Ground state of 13 particles with the Coulomb repulsion 1/r on a prolate spheroid

13 identical classical particles lie on the spheroid ρ² + (z/1.5)² = 1 (ρ is the distance from the z axis). Each of the 78 pairs adds v = 1/r, with r the straight-line distance. Enclose the lowest energy E₀ over all configurations.

Bounds are rounded outwards (lower ones down, upper ones up). Gaps come from the printed bounds, and shares of the gap are rounded so that they add up.

The tangent in r² at r = 2.21 gives v ≥ 0.67873 − 0.046323r² (rounded outwards). All points lie in a ball of squared radius 2.25, so Σ_pairs r² ≤ 380.25, and E₀ ≥ 35.3. A regular 13-gon at ρ = 1 has the distances 0.479, 0.929, 1.326, 1.646, 1.87, 1.985. Unrounded, they give v = 2.089, 1.076, 0.7540, 0.6075, 0.5348, 0.5037, so E₀ ≤ 72.4.

The best of 600 numerical descents (point group C2), with its particles grouped by place on the meridian, and with distances and energies from the unrounded positions:
particles | ρ | z | azimuths φ (°) | nearest r | Σv within
1 | 0.228 | 1.46 | 243 | 0.929 | 0
2 | 0.66 to 0.73 | 1.03 to 1.12 | 32 129 | 0.93 to 0.95 | 0.953
2 | 0.88 to 0.93 | 0.57 to 0.73 | 219 296 | 1.06 to 1.13 | 0.884
3 | 0.999 | −0.07 to 0.07 | 0 76 152 | 1.19 to 1.23 | 2.138
2 | 0.88 to 0.93 | −0.73 to −0.57 | 216 293 | 1.06 to 1.13 | 0.884
2 | 0.66 to 0.73 | −1.12 to −1.03 | 23 120 | 0.93 to 0.95 | 0.953
1 | 0.228 | −1.46 | 268 | 0.929 | 0
Pairs between rows add 44.563. The total, verified and rounded up, gives E₀ ≤ 50.375.

Let K(x, x′) = Σ_m K_m(s, s′) cos m(φ − φ′), s being the place on the meridian. If each K_m is a positive semidefinite form in a few functions of s, then Σ_ij K, with i = j included, is a sum of squares. Subtracting it and sharing the one-body terms among the pairs gives E₀ ≥ 78 min [v − 2K(x, x′) + W(x) + W(x′)] with W = −K(x, x)/12. With functions adapted to the trial configuration above, a semidefinite program picks K at sampled positions, and the minimum is then bounded rigorously on small cells that cover all positions. Its dual, the relaxed optimum, is a pair distribution that no configuration need have. The table gives its (uncertified) particle count and mean z in zones cut midway between the rows above, omitting zones with under 0.01 and merging neighbours whose means nearly coincide. Gaps are relative to 13a|v′(a)| = 12.3, with a = 1.06 the median nearest distance.
functions for m = 0, 1, … | relaxed optimum | lower bound | gap | seconds
4 2 | 2.81 at 1.5, 0.01 at 1.07, 3.68 at 0.37, 3.67 at −0.37, 0.01 at −1.06, 2.82 at −1.5 | 46.24 | 34% | 9.0
6 3 2 | 3.24 at 1.28, 1.47 at 0.43, 3.57 at ≈0, 1.46 at −0.42, 3.26 at −1.28 | 49.25 | 9.1% | 9.0
7 5 4 3 1 | 1.33 at 1.44, 1.51 at 1.05, 2.74 at 0.59, 1.87 at ≈0, 2.71 at −0.59, 1.51 at −1.04, 1.33 at −1.44 | 50.262 | 0.92% | 12
10 8 7 5 4 3 1 | 0.91 at 1.46, 2.22 at 1.07, 1.93 at 0.61, 2.83 at 0.01, 1.94 at −0.59, 2.32 at −1.08, 0.85 at −1.47 | 50.326 | 0.40% | 11
13 11 10 9 7 6 5 4 2 1 | 1.12 at 1.42, 2 at 1.05, 2.1 at 0.58, 2.49 at 0.01, 2.13 at −0.57, 2.04 at −1.05, 1.12 at −1.42 | 50.336 | 0.32% | 19

Of the best kernel's gap of 0.039 (with shares from unrounded values), 51% is the trial's Σ_ij K, led by m = 2 (24%), m = 3 (13%), m = 1 (7%) and m = 4 (4%). Passing from sampled positions to whole cells loses 19%, and the rest is pairs above the minimum.

The number n of particles with |z| < 1.5 cos(7π/16) ≈ 0.293 is 3 in the trial and 2.09 in the best kernel's relaxed optimum. Adding up the table's zones by their means would give 2.49, but the cut runs through a zone. Once n is fixed, pairs with two, one or no particles there can have separate minima. For n = 3 a new kernel gives 3 × 0.64543 + 30 × 0.645377 + 45 × 0.645331 ≥ 50.337. One more kernel is made for n = 0 to 2 together and one for n = 4 to 13 together (44 s in all), and each n takes the best bound from any kernel, the earlier ones included:
n | E, at least
0 to 1 | 50.336
2 to 3 | 50.337
4 | 50.338
5 | 50.342
6 | 50.345
7 | 50.349
8 | 50.352
9 | 50.355
10 | 50.358
11 | 50.360
12 | 50.363
13 | 50.365
No value of n is ruled out. In all, 50.336 ≤ E₀ ≤ 50.375, a gap of 0.32% against the tangent's 123%.